The best shape of cluster for the Hubbard model with exchange on the diamond lattice at n = 1

Spin-½ electrons move on an infinite three-dimensional lattice with sites A and B in each cell. Each cell's bonds, with the far end's cell offset in brackets, are A–B, B–A(1,0,0), B–A(0,1,0), B–A(0,0,1). Each site has four bonds.

  H = Σ_bonds [−t T_ij + J S_i·S_j] + Σ_sites (U/2) q_i²,

with T_ij = Σ_σ (c†_iσ c_jσ + h.c.), q_i = n_i − 1 and S_i the spin at i. Here t = 1, J = −1 and U = 8. There is n = 1 electron per site, and e is the ground-state energy per site.

Which of these clusters of six sites gives the highest lower bound on e? Sites are named by position, so B100 is site B of cell (1,0,0).
  (a) A001 B001 B010 A011 B100 A110
  (b) A010 B010 A011 A100 B100 A110
  (c) A011 B011 A012 B101 B110 A111
  (d) A000 B000 A001 B001 A010 A100
  (e) A001 B001 B010 A011 B100 A101
  (f) B000 A001 B001 A010 B010 A011

Bounds are rounded outwards (lower ones down, upper ones up), and a tiny safety margin can shift even round values. Gaps come from the printed numbers.

Averaging a ground state over the lattice's symmetries keeps its energy and gives equivalent terms equal means. All sites are equivalent. So if a cluster operator h has the same total coefficient, for each type of term, as one cell of H, then 2e = ⟨h⟩, which is at least the lowest level λ of h over all sectors of particle number and Sᶻ. Particle–hole symmetry makes a chemical potential unnecessary. A cluster's means refer to the lowest state of h, or to a mixture if there are several. A cell has four bonds, so with the sites numbered as listed, equal weights are:
cluster | bonds | shape | weight of a bond | of a site
(a) | 12 24 34 36 56 | path | 4/5 | 1/3
(b) | 12 23 26 45 56 | tree | 4/5 | 1/3
(c) | 12 23 26 46 56 | tree | 4/5 | 1/3
(d) | 12 23 25 26 34 | tree | 4/5 | 1/3
(e) | 12 24 26 34 56 | tree | 4/5 | 1/3
(f) | 12 14 23 36 45 56 | 6-ring | 2/3 | 1/3

Upper bounds come from trial states. Uncorrelated sites, filled at random so as to minimize just the on-site terms, have energy 0. A Hartree–Fock state (local spins up to 0.50, a net spin of 0.50 per site) gives e ≤ −0.499999. Separate rods holding 3/4 of the bonds, in matrix-product states of bond dimension 1, give e ≤ −0.374999. A gap is the distance from a lower bound to −0.499999, relative to the energy 0.499999 gained over the uncorrelated sites.

N lists the particle numbers in one optimal mixture, with uncertified probabilities.
cluster | equal weights | optimized weights | gap | N | seconds
(a) | −0.743536 | −0.630755 | 26% | 6 | 0.4
(b) | −0.734135 | −0.553119 | 11% | 5 (0.038), 6 (0.925), 7 (0.037) | 0.6
(c) | −0.739501 | −0.519891 | 4.0% | 6 | 0.3
(d) | −0.734263 | −0.500001 | 0.00040% | 6 | 0.4
(e) | −0.743313 | −0.536605 | 7.3% | 6 | 0.5
(f) | −0.630435 | −0.630435 | 26% | 6 | 0.1

Cluster (d) is best after optimization, while with equal weights (f) is best. More bonds do not settle it: (f) has 6, against 5 in (d). Reweighting helps (d) most, by 0.234262.

The weights of (a) round to
  h = −0.67(T_12 + T_56)/2 − 2(T_24 + T_36)/2 − 1.33 T_34 − 0.68(S_1·S_2 + S_5·S_6)/2 − 1.99(S_2·S_4 + S_3·S_6)/2 − 1.33 S_3·S_4 + 0.29(q_1² + q_5²)/2 + 2.67(q_2² + q_6²)/2 + 5.04(q_3² + q_4²)/2.
With 0, 1, 2, … electrons the lowest levels are about 8.00, 3.80, 1.24, −0.19, −0.97, −1.18, −1.262, −1.18, −0.97, −0.19, 1.24, 3.80, 8.00. The proved minimum gives e ≥ −1.261542/2 = −0.630771. A separate certificate, not shown, has less rounded coefficients, and its own minimum over all particle numbers gives −0.630755.

The weights of (c) round to
  h = −2.51(T_12 + T_23 + T_46 + T_56)/4 − 1.49 T_26 − 2.45(S_1·S_2 + S_2·S_3 + S_4·S_6 + S_5·S_6)/4 − 1.55 S_2·S_6 + 1.52(q_1² + q_3² + q_4² + q_5²)/4 + 6.48(q_2² + q_6²)/2.
The levels are about 8.00, 3.10, 0.60, −0.16, −0.64, −0.88, −1.040, −0.88, −0.64, −0.16, 0.60, 3.10, 8.00. The proved minimum gives e ≥ −1.039885/2 ≥ −0.519943. A separate certificate with less rounded coefficients gives −0.519891.

For (d), h is the sum over rows of the coefficient times the average of the operators.
operators | equal share | mean at equal shares (uncertified) | optimized coefficient, rounded
T_ij, total −4:
  T_12, T_25, T_26 | 3/5 | 0.95 | −2.076
  T_23 | 1/5 | 0.97 | −1.413
  T_34 | 1/5 | 1.35 | −0.511
q_i², total 8:
  q_1², q_5², q_6² | 1/2 | 0.17 | 1.39
  q_2² | 1/6 | 0.41 | 4.316
  q_3² | 1/6 | 0.31 | 2.048
  q_4² | 1/6 | 0.22 | 0.246
S_i·S_j, total −4:
  S_1·S_2, S_2·S_5, S_2·S_6 | 3/5 | −0.15 | −1.922
  S_2·S_3 | 1/5 | −0.13 | −1.474
  S_3·S_4 | 1/5 | −0.37 | −0.604
The levels are about 8.00, 2.75, 0.75, −0.12, −0.53, −0.86, −1.000, −0.86, −0.53, −0.12, 0.75, 2.75, 8.00. The proved minimum gives e ≥ −1.000001/2 ≥ −0.500001. Equal weights let ⟨T_34⟩ exceed ⟨T_12⟩ by 0.40, and the optimum brings both to about 0.00001.

Two shapes can share H, each adding its own λ. Pairing (d) with (a), (b), (c), (e) or (f) gains nothing at this precision.

Result: −0.500001 ≤ e ≤ −0.499999, so the bounds meet to within a few units of the last digit. The lower bound comes from cluster (d), as worked above.

With U and J set to zero, the optimized bounds become (a) −2.666667, (b) −2.309402, (c) −2.309402, (d) −2.000001, (e) −2.309402 and (f) −2.666667, so the lead is unchanged.